Extinction rate of a population with infection, one-way infection, pair annihilation and death by isolation

Each site of an infinite chain is empty (0) or holds a particle (1). Strings of adjacent sites change as follows:
1 → 0 at rate 1
10 → 11 and 01 → 11 at rate 1 each
10 → 11 at rate 0.5
11 → 00 at rate 1
010 → 000 at rate 0.75
Bound the gap α above the empty state: the supremum of the rates at which the mean particle number decays exponentially from every finite start.

Bounds are rounded outwards (lower ones down, upper ones up). The percentage width comes from the printed bounds.

Let [w] count the occurrences of a pattern w, with * for any site, and let a prime denote the expected rate of change. Empty sites can be eliminated, as in [10] = [1] − [11]. Then
[1]′ = 0.75[1] − 3[11] − 0.75[111]
[11]′ = 2.5[1] − 5.5[11] + 2.5[1*1] − 4.5[111]
[1*1]′ = 2.5[11] − 3.5[1*1] − 3[111] + 2.5[1**1] − 1.25[1*11] − 1.75[11*1] − 1.5[1111]
[111]′ = 2.5[11] + 2.5[1*1] − 10[111] + 1.5[1*11] + [11*1] − 4.5[1111]

Lower bounds. These equations need not close. It is enough to find a combination F, at least a multiple of the particle number, with F′ ≤ −γF in every finite configuration; then α ≥ γ.
- F = [1] has F′ = 0.75[1] − 3[11] − 0.75[111]. On the configurations 1, 11, 101, 111, 1001, 1011, 1101, 1111, −F′/F is −0.75, 0.75, −0.75, 1.50, −0.75, 0.25, 0.25, 1.88. In general −F′ + 0.75F = 3[11] + 0.75[111] ≥ 0, which does not show decay.
- F = 50[1] − 27[11] = 23[1] + 27[01] has F′ = −30[1] − 1.5[11] − 67.5[1*1] + 84[111]. On the configurations 1, 11, 101, 111, 1001, 1011, 1101, 1111, −F′/F is 0.60, 0.84, 1.28, 0.80, 0.60, 1.29, 1.29, 0.77. In general −F′ − 0.6F = 1.2[11] + 16.5[011] + 67.5[101] ≥ 0, so α ≥ 0.6.
- F = 50[1] − 31[11] − 12[1*1] + 14[111] = 21[1] + 15[01] + 12[001] + 2[010] has F′ = −40[1] + 25.5[11] − 0.5[1*1] − 2[111] − 30[1**1] + 36[1*11] + 35[11*1] − 45[1111]. On the configurations 1, 11, 101, 111, 1001, 1011, 1101, 1111, −F′/F is 0.80, 0.79, 0.91, 0.79, 1.10, 0.83, 0.84, 0.83. In general −F′ − 0.77F = 0.055[1] + 1.445[010] + 0.775[111] + 1.26[0011] + 5[0101] + 30[1001] + 4.74[1010] + 4[1111] ≥ 0, so α ≥ 0.77.

Upper bounds. Ending the process once its particles span more than 3 sites only speeds the decay. The shapes 1, 11, 101, 111 then have the generator G = [[−4.25,2.5,0,0], [2,−5.5,0,2.5], [3.5,0,−8.5,2.5], [2,2,1,−7.5]]. The vector f = (36, 38, 29, 30) has −Gf = (58, 62, 45.5, 48) ≤ 1.64f, so α ≤ 1.64. Widths 2, 4, 6, 9, 12 with f optimized give 2.56, 1.24, 0.955, 0.854, 0.8337 (the last in 4 s).

An F with F′ ≥ −γF likewise gives α ≤ γ. Linear programs over the patterns up to each length, verified in integers, give:
length | α ≥ | α ≤ | seconds
1 | fails (≈ −0.75) | 3.00 | 0.2
2 | 0.610 | 1.50 | 0.2
3 | 0.795 | 1.12 | 0.2
4 | 0.820 | 0.965 | 0.2
5 | 0.8269 | 0.899 | 0.4
6 | 0.8281 | 0.867 | 0.7
8 | 0.8285 | 0.841 | 11

So 0.8285 ≤ α ≤ 0.8337, a width of 0.62% of the upper bound. Of the lengths tried, 2 is the first to prove exponential extinction.